BN¹¹⁺ at a bond length of 0.4: a two-sided bound from Temple's inequality, and the terms that raise the lower bound

An electron moves around two fixed nuclei on the z axis: A, of charge 7, at z = −0.2, and B, of charge 5, at z = 0.2. Its distances are a from A and b from B. E is the ground-state energy. In atomic units, without the constant Coulomb energy between A and B,
  H = −∇²/2 + V, with V = −7/a − 5/b.
The task is to bound E from both sides, without a basis set. Proved bounds are rounded outwards at each step, starting from unrounded values. The window and the final percentages come from the printed energies, and a number after “at most” is rounded up.

The configurations are |a − b| ≤ 0.4 ≤ a + b. Let c = (a² + b² − 0.16)/(2ab), the cosine of the angle between the directions to A and B. The lowest state is unique and has no nodes, so it is a function of a and b. With Δ = ∇²,
  |∇a|² = 1, |∇b|² = 1, ∇a·∇b = c, Δa = 2/a, Δb = 2/b.

Let E₁ be the next level among states of this form, or the start of their continuum if there is none. On these states (H − E)(H − E₁) ≥ 0, as no level lies between. For a trial state with mean ⟨H⟩ < E₁ and variance σ² = ⟨H²⟩ − ⟨H⟩², that gives
  ⟨H⟩ − σ²/(E₁ − ⟨H⟩) ≤ E ≤ ⟨H⟩ (Temple's inequality).
E₁ may be replaced by a proved lower bound that is still above ⟨H⟩, but not by a variational estimate, which is too high. So first bound E₁ from below.

Give the nuclei shares κ₁ and κ₂ of the kinetic energy, with κ₁ + κ₂ = 1. The two parts are hydrogen-like, with levels −49/(2κ₁n²) and −25/(2κ₂n²) for n ≥ 1. At the best split, these add up to −(7/n₁ + 5/n₂)²/2. By Weyl's inequality, n₁ = n₂ = 1 bounds the lowest level, and n₁ = 2, n₂ = 1 the second. This proves E₁ ≥ −36.125.

That argument ignores how much the two nuclei's lowest orbitals overlap. The Birman–Schwinger principle uses it. Let T = (k² − ∇²)/2. The eigenvalues of T⁻¹(1/a) are 1/(kn) for n ≥ 1, and the largest belongs to the Sturmian exp(−ka). So in the inner product ⟨f|T|g⟩,
  kT⁻¹(7/a + 5/b) ≤ 6 + (7Π₁ + 5Π₂)/2,
where Π₁ and Π₂ project on the two nuclei's Sturmians. Their overlap is O = (1 + w) exp(−w), with w = 0.4k, so the second largest eigenvalue of 7Π₁ + 5Π₂ is Λ = 6 − √(1 + 35O²). At most one level lies below −k²/2 if 6 + Λ/2 ≤ k. Iterate, working from unrounded values and rounding k up:
  k | O | Λ | 6 + Λ/2
  8.5 | 0.1468 | 4.6754 | 8.3377
  8.34 | 0.1543 | 4.6461 | 8.3231
  8.33 | 0.1547 | 4.6442 | 8.3221
The condition holds at k = 8.33, which proves E₁ ≥ −34.7.

The better of these is E₁ ≥ −34.7. Now take ψ = P exp(−S). For any function g,
  H(g exp(−S)) = (Wg + ∇S·∇g − Δg/2) exp(−S), with W = V + ΔS/2 − |∇S|²/2.
The variance is the mean square of Hψ/ψ − ⟨H⟩, the deviation of the local energy. Each round shows how much of it lies in a few regions, but chooses its term by scanning a fixed list of 17 terms for P and 3 for S, with S limited to three terms in all. A constant in a denominator is tried at two values, and the better is used. Terms are ranked by the lower bound that they give. The best term, one of the next four, the one with the lowest ⟨H⟩ and a few drawn at random are shortlisted and optimized more thoroughly, and the best of them is kept. A large variational calculation, which is no part of the proof, is done first to set the regions and the constants, to measure gains and to judge when to stop.
The tables below are only computed. Those of the shortlists use unrounded values, and leave out near-ties with the best. For each state that is kept, P is optimized again after S is rounded, and ⟨H⟩ and σ² are enclosed by quadrature with rigorous error bounds.

Start with S = 6.9a + 0.8b and P = 1. The local energy is
  W = −0.1/a − 4.2/b − 24.125 − 5.52c,
so its mean and variance follow from those of its terms, which are shown rounded:
  term | mean | covariances with the terms so far
  1/a | 7.1146 | 49.54
  1/b | 2.6510 | −0.431, 1.758
  c | 0.26826 | −0.674, −0.3819, 0.2842
Then ⟨H⟩ ≈ −37.451 and σ² ≤ 21.4. Temple's correction is at most 21.4/2.75 ≤ 7.79, which proves −45.25 ≤ E ≤ −37.45.

Round 1. Of four regions, which may overlap, those with the most variance are:
  region | probability | share of σ² | mean deviation there
  b < 0.2 | 3% | 85% | −15
  a > 0.4 | 7% | 35% | −2
  c < −0.7 | 7% | 17% | 0.1
With S = αa + βb, some shortlisted terms for P have these values of ∇S·∇g − Δg/2:
  g = 1/(0.2 + b)²: 2/(b(0.2 + b)³) − 2β/(0.2 + b)³ − 2αc/(0.2 + b)³ − 3/(0.2 + b)⁴
  g = 1/(0.2 + b)³: 3/(b(0.2 + b)⁴) − 3β/(0.2 + b)⁴ − 3αc/(0.2 + b)⁴ − 6/(0.2 + b)⁵
  g = 1/(a + b): 1/(a(a + b)²) + 1/(b(a + b)²) − α(1 + c)/(a + b)² − β(1 + c)/(a + b)² − 2(1 + c)/(a + b)³
  g = (a − b)²: −2(a − b)/a + 2(a − b)/b + 2(c − 1) + 2α(1 − c)(a − b) + 2β(a − b)(c − 1)
With all the parameters optimized again for each shortlisted term:
  term | its coefficient | ⟨H⟩ | σ² | lower bound
  1/(0.2 + b)² in P | 0.048 | −37.583 | 12.6 | −41.94
  1/(0.2 + b)³ in P | 0.0052 | −37.551 | 13.6 | −42.33
  1/(a + b) in P | no gain (meaning under about 1% of what is left to gain)
  (a − b)² in P | 3.5 | −38.144 | 3.23 | −39.08
Keep (a − b)² in P. Rounded, S = 5.24a + 2.7b and P = 1 + 3.5(a − b)².
Then ⟨H⟩ ≈ −38.1426 and σ² ≤ 3.26. Temple's correction is at most 3.26/3.44 ≤ 0.948, which proves −39.091 ≤ E ≤ −38.142.

Round 2. Of four regions, which may overlap, those with the most variance are:
  region | probability | share of σ² | mean deviation there
  b < 0.2 | 12% | 73% | 2.2
  a > 0.4 | 14% | 28% | 0.6
  c < −0.7 | 8% | 22% | 1.1
With S = αa + βb, some shortlisted terms for P have these values of ∇S·∇g − Δg/2:
  g = 1/(1 + b): 1/(b(1 + b)²) − β/(1 + b)² − αc/(1 + b)² − 1/(1 + b)³
  g = 1/(0.5 + a): 1/(a(0.5 + a)²) − α/(0.5 + a)² − βc/(0.5 + a)² − 1/(0.5 + a)³
  g = (a − b)³: −3(a − b)²/a + 3(a − b)²/b + 6(a − b)(c − 1) + 3α(1 − c)(a − b)² + 3β(a − b)²(c − 1)
  g = b: −1/b + β + αc
With all the parameters optimized again for each shortlisted term:
  term | its coefficient | ⟨H⟩ | σ² | lower bound
  1/(0.2 + b)³ in P | 0.00089 | −38.161 | 2.51 | −38.89
  1/(1 + b) in P | −0.54 | −38.151 | 2.23 | −38.80
  1/(0.5 + a) in P | 0.17 | −38.136 | 3.15 | −39.05
  (a − b)³ in P | 1.4 | −38.173 | 2.04 | −38.76
  b in P | 1.0 | −38.165 | 1.91 | −38.72
Keep b in P, although (a − b)³ in P gives a lower ⟨H⟩. Rounded, S = 5.3a + 3.2b and P = 1 + 4.4(a − b)² + b.
Then ⟨H⟩ ≈ −38.1617 and σ² ≤ 1.94. Temple's correction is at most 1.94/3.46 ≤ 0.561, which proves −38.723 ≤ E ≤ −38.161.

Round 3. Of four regions, which may overlap, those with the most variance are:
  region | probability | share of σ² | mean deviation there
  a < 0.08 | 8% | 19% | within ±0.05
  b < 0.2 | 11% | 41% | 0.8
  a > 0.4 | 14% | 29% | 0.8
With S = αa + βb, some shortlisted terms for P have these values of ∇S·∇g − Δg/2:
  g = (a + b)²: −2(a + b)/a − 2(a + b)/b − 2(1 + c) + 2α(1 + c)(a + b) + 2β(1 + c)(a + b)
  g = a: −1/a + α + βc
  g = (a − b)⁴: −4(a − b)³/a + 4(a − b)³/b + 12(a − b)²(c − 1) + 4α(1 − c)(a − b)³ + 4β(a − b)³(c − 1)
With all the parameters optimized again for each shortlisted term:
  term | its coefficient | ⟨H⟩ | σ² | lower bound
  (a + b)² in P | −0.30 | −38.1786 | 1.48 | −38.605
  a in P | −0.48 | −38.1749 | 1.71 | −38.666
  (a − b)² in S | −0.77 | −38.1498 | 1.07 | −38.459
  (a − b)⁴ in P | 3.3 | −38.1567 | 1.01 | −38.450
  (a − b)⁴ in S | −1.2 | −38.1546 | 1.11 | −38.475
Keep (a − b)⁴ in P, although (a + b)² in P gives a lower ⟨H⟩. Rounded, S = 5.27a + 3.3b and P = 1 + 4(a − b)² + 1.2b + 3(a − b)⁴.
Then ⟨H⟩ ≈ −38.1562 and σ² ≤ 1.03. Temple's correction is at most 1.03/3.45 ≤ 0.299, which proves −38.456 ≤ E ≤ −38.156.

Round 4. Of four regions, which may overlap, those with the most variance are:
  region | probability | share of σ² | mean deviation there
  a < 0.08 | 8% | 17% | −0.4
  b < 0.2 | 12% | 15% | 0.4
  a > 0.4 | 14% | 33% | 1.0
With S = αa + βb, some shortlisted terms for P have these values of ∇S·∇g − Δg/2:
  g = a²: −3 + 2αa + 2βac
  g = a(a − b)²: 2a²/b − 9a − b²/a + 6b + 4ac − 2bc + 3αa² − 4αab + αb² − 2βa² + 2βab − 2αa²c + 2αabc + 3βa²c − 4βabc + βb²c
  g = ab: −a/b − b/a − c + αb + βa + αac + βbc
  g = (a + b)³: −3(a + b)²/a − 3(a + b)²/b − 6(1 + c)(a + b) + 3α(1 + c)(a + b)² + 3β(1 + c)(a + b)²
With all the parameters optimized again for each shortlisted term:
  term | its coefficient | ⟨H⟩ | σ² | lower bound
  (a + b)² in P | −0.41 | −38.1785 | 0.284 | −38.260
  a² in P | −0.98 | −38.1807 | 0.229 | −38.246
  (a − b)² in S | no gain
  a(a − b)² in P | 3.2 | −38.1817 | 0.266 | −38.258
  ab in P | −1.6 | −38.1785 | 0.284 | −38.260
  (a + b)³ in P | −0.17 | −38.1682 | 0.631 | −38.350
Keep a² in P, although a(a − b)² in P gives a lower ⟨H⟩. Rounded, S = 5.18a + 3.2b and P = 1 + 4(a − b)² + 1.2b + 3.5(a − b)⁴ − a².
Then ⟨H⟩ ≈ −38.18098 and σ² ≤ 0.233. Temple's correction is at most 0.233/3.48 ≤ 0.0670, which proves −38.2480 ≤ E ≤ −38.1809.

Round 5. Of four regions, which may overlap, those with the most variance are:
  region | probability | share of σ² | mean deviation there
  a < 0.08 | 9% | 13% | −0.21
  b < 0.2 | 10% | 35% | −0.24
  a > 0.4 | 12% | 44% | −0.48
With S = αa + βb, some shortlisted terms for P have these values of ∇S·∇g − Δg/2:
  g = 1/(1 + b)³: 3/(b(1 + b)⁴) − 3β/(1 + b)⁴ − 3αc/(1 + b)⁴ − 6/(1 + b)⁵
  g = 1/(1 + b)²: 2/(b(1 + b)³) − 2β/(1 + b)³ − 2αc/(1 + b)³ − 3/(1 + b)⁴
  g = 1/(0.1 + a): 1/(a(0.1 + a)²) − α/(0.1 + a)² − βc/(0.1 + a)² − 1/(0.1 + a)³
With all the parameters optimized again for each shortlisted term:
  term | its coefficient | ⟨H⟩ | σ² | lower bound
  1/(1 + b)³ in P | −0.19 | −38.1835 | 0.145 | −38.225
  1/(1 + b)² in P | −0.28 | −38.1835 | 0.145 | −38.225
  a(a − b)² in P | 1.6 | −38.1832 | 0.126 | −38.219
  1/(0.1 + a) in P | −0.0041 | −38.1821 | 0.168 | −38.230
  (a − b)⁴ in S | no gain
Keep a(a − b)² in P, although 1/(1 + b)² in P gives a lower ⟨H⟩. Rounded, S = 5.36a + 3.06b and P = 1 + 3.37(a − b)² + 0.97b + 3.7(a − b)⁴ − 0.65a² + 1.6a(a − b)².
Then ⟨H⟩ ≈ −38.18314 and σ² ≤ 0.128. Temple's correction is at most 0.128/3.48 ≤ 0.0368, which proves −38.2200 ≤ E ≤ −38.1831.

Round 6. Of four regions, which may overlap, those with the most variance are:
  region | probability | share of σ² | mean deviation there
  a < 0.08 | 9% | 18% | −0.14
  b < 0.2 | 10% | 31% | −0.29
  a > 0.4 | 12% | 28% | −0.20
With all the parameters optimized again for each shortlisted term:
  term | its coefficient | ⟨H⟩ | σ² | lower bound
  1/(1 + b) in P | −0.45 | −38.18530 | 0.0617 | −38.2030
  1/(0.5 + a) in P | −0.12 | −38.18544 | 0.0585 | −38.2022
  (a − b)² in S | −1.5 | −38.18585 | 0.0128 | −38.1895
  (a − b)³ in S | 0.13 | −38.18371 | 0.122 | −38.2188
Keep (a − b)² in S. Rounded, S = 5.27a + 3.5b − 1.46(a − b)² and P = 1 + 2.06(a − b)² + 1.61b − 0.9(a − b)⁴ − 0.78a² + 1.97a(a − b)².
Then ⟨H⟩ ≈ −38.185854 and σ² ≤ 0.0130. Temple's correction is at most 0.0130/3.48 ≤ 0.00374, which proves −38.18960 ≤ E ≤ −38.18585.

Round 7. Of four regions, which may overlap, those with the most variance are:
  region | probability | share of σ² | mean deviation there
  a < 0.08 | 9% | 21% | −0.05
  a > 0.4 | 12% | 37% | −0.03
  c < −0.7 | 7% | 13% | 0.07
With S = αa + βb + γ(a − b)², some shortlisted terms for P have these values of ∇S·∇g − Δg/2:
  g = (a − b)³: −3(a − b)²/a + 3(a − b)²/b + 6(a − b)(c − 1) + 3α(1 − c)(a − b)² + 3β(a − b)²(c − 1) + 12γ(1 − c)(a − b)³
  g = b²: −3 + 2βb + 4γb(a − b)(c − 1) + 2αbc
  g = (a + b)³: −3(a + b)²/a − 3(a + b)²/b − 6(1 + c)(a + b) + 3α(1 + c)(a + b)² + 3β(1 + c)(a + b)²
With all the parameters optimized again for each shortlisted term:
  term | its coefficient | ⟨H⟩ | σ² | lower bound
  (a − b)³ in P | no gain
  b² in P | 0.42 | −38.185923 | 0.00990 | −38.18876
  (a + b)³ in P | 0.079 | −38.185965 | 0.00661 | −38.18786
Keep (a + b)³ in P. Rounded, S = 5.17a + 3.73b − 1.74(a − b)² and P = 1 + 2.09(a − b)² + 1.98b − 1.63(a − b)⁴ − 1.23a² + 1.91a(a − b)² + 0.078(a + b)³.
Then ⟨H⟩ ≈ −38.185955 and σ² ≤ 0.00675. Temple's correction is at most 0.00675/3.48 ≤ 0.00194, which proves −38.18790 ≤ E ≤ −38.18595.
Only seven rounds were planned, so stop here.

The window is 0.0020 wide, at most 5.2×10⁻⁵ of the binding energy below the continuum at 0. The large variational calculation gives E ≈ −38.18605 and E₁ ≤ −23.7 (computed). So 95% of the window lies below E, and a better bound on E₁ could cut Temple's correction by at most 76%.